The best order of 5 unequal ions in a linear harmonic trap

5 classical particles move on the x axis: 2 of kind A (charge q = 1, trap energy 0.5x²), 2 of kind B (charge q = 3, trap energy 0.5x²) and 1 of kind C (charge q = 4, trap energy 0.5x²). A pair at distance r adds qq′/r. Find the order in the ground state, and enclose its energy E₀.

Bounds, including the cost of other orders, are rounded outwards (lower ones down, upper ones up), and the closest rival's energy down and its slack up. Percentages come from the printed bounds.

Clusters first. Write each trap energy as kx²/2. The k total 5, so Lagrange's identity bounds the trap energy below by Σ_pairs kk′r²/10, and each pair can be minimized alone.
pair | number | energy | best r | minimum
AA | 1 | (1/10)r² + 1/r | 1.71 | 0.8772
AB | 4 | (1/10)r² + 3/r | 2.466 | 1.8247
AC | 2 | (1/10)r² + 4/r | 2.714 | 2.2104
BB | 1 | (1/10)r² + 9/r | 3.557 | 3.7954
BC | 2 | (1/10)r² + 12/r | 3.915 | 4.5979
So E₀ ≥ 25.58. The sum of a triple's three such pair energies has the minimum (certified as below) AAB 4.835 (×2), AAC 5.607 (×1), BAB 7.643 (×2), BAC 8.800 (×4), BBC 14.314 (×1). Each pair lies in 3 triples, and dividing the total by 3 gives E₀ ≥ 26.69. The 5 clusters of 4, divided by 3, give 28.12.

In a fixed order each pair energy is convex in x′ − x, so it lies above its tangent at trial positions, a constant force qq′/r². The particles then decouple. With G the net force on one from the others, minimizing kx²/2 − Gx gives E ≥ E_trial − Σ (kx − G)²/(2k) for that whole order. Take BBAAC at −3.06, −1.06, 0.2, 1.05, 2.87. For each later particle, a row gives the distance, the pair energy and the force on that particle.
B₁ | 2, 4.5, 2.25 | 3.26, 0.92025, 0.282 | 4.11, 0.72993, 0.178 | 5.93, 2.02361, 0.341
B₂ | 1.26, 2.38095, 1.89 | 2.11, 1.4218, 0.674 | 3.93, 3.05344, 0.777
A₃ | 0.85, 1.17647, 1.384 | 2.67, 1.49813, 0.561
A₄ | 1.82, 2.1978, 1.208
particle | G | kx | slack
B₁ | −3.051 | −3.06 | 4.1×10⁻⁵
B₂ | −1.091 | −1.06 | 0.00048
A₃ | 0.227 | 0.2 | 0.00036
A₄ | 1.028 | 1.05 | 0.00024
C₅ | 2.887 | 2.87 | 0.00014
The rows' pair energies sum to 8.17379 + 6.85619 + 2.6746 + 2.1978, and the trap adds 9.93330. The minimum for BBAAC is therefore in [29.8344, 29.8357].

trial for BBAAC | lower | upper | gap/E₀
equal spacing 1.5 from −3, matched to the equilibrium | 21.2 | 31.3 | 34%
equilibrium rounded to 0.1 | 29.74 | 29.85 | 0.37%
equilibrium rounded to 0.01 | 29.8344 | 29.8357 | 0.0044%
equilibrium rounded to 0.001 | 29.835506 | 29.835541 | 0.00012%
Measured from the final upper bound, the cluster bounds leave 14%, 11% and 5.7%.

The closest rival, BAABC, taken at −2.72, −1.14, −0.3, 0.95, 3.21, has the unbalanced forces −0.003, 0.026, −0.015, −0.024, 0.017, so it can't go below its energy less its slack, 30.006 − 0.001 = 30.005. Certifying all 16 orders (up to reflection) at their equilibria, in interval arithmetic, took 0.03 s.
rank | order | spacings | E, at least
1 | BBAAC | 2.00, 1.26, 0.85, 1.83 | 29.835537
2 | BAABC | 1.58, 0.84, 1.25, 2.27 | 30.006
3 | BABAC | 1.59, 1.21, 1.23, 1.84 | 30.347
4 | BAACB | 1.59, 0.84, 1.40, 2.16 | 31.00
5 | BACAB | 1.61, 1.35, 1.35, 1.61 | 31.62
6 | ABABC | 1.17, 1.29, 1.27, 2.25 | 32.36
7 | ABBAC | 1.15, 1.72, 1.21, 1.84 | 32.90
8 | ACABB | 1.28, 1.47, 1.30, 1.98 | 33.14
9 | ABACB | 1.17, 1.30, 1.43, 2.14 | 33.42
10 | AABBC | 0.86, 1.10, 1.73, 2.23 | 33.54
11 | ACBAB | 1.26, 1.92, 1.18, 1.58 | 33.92
12 | ABCAB | 1.14, 1.88, 1.32, 1.60 | 34.32
13 | AABCB | 0.85, 1.10, 1.91, 2.11 | 34.68
14 | AACBB | 0.85, 1.22, 1.91, 1.95 | 34.74
15 | ABBCA | 1.13, 1.70, 1.91, 1.24 | 36.63
16 | ABCBA | 1.12, 1.86, 1.86, 1.12 | 37.11
The first equilibrium's energy is at most 29.835538. So 29.835537 ≤ E₀ ≤ 29.835538, and the ground state is BBAAC. Any inequivalent order costs at least 0.17 more, about 0.57% of E₀.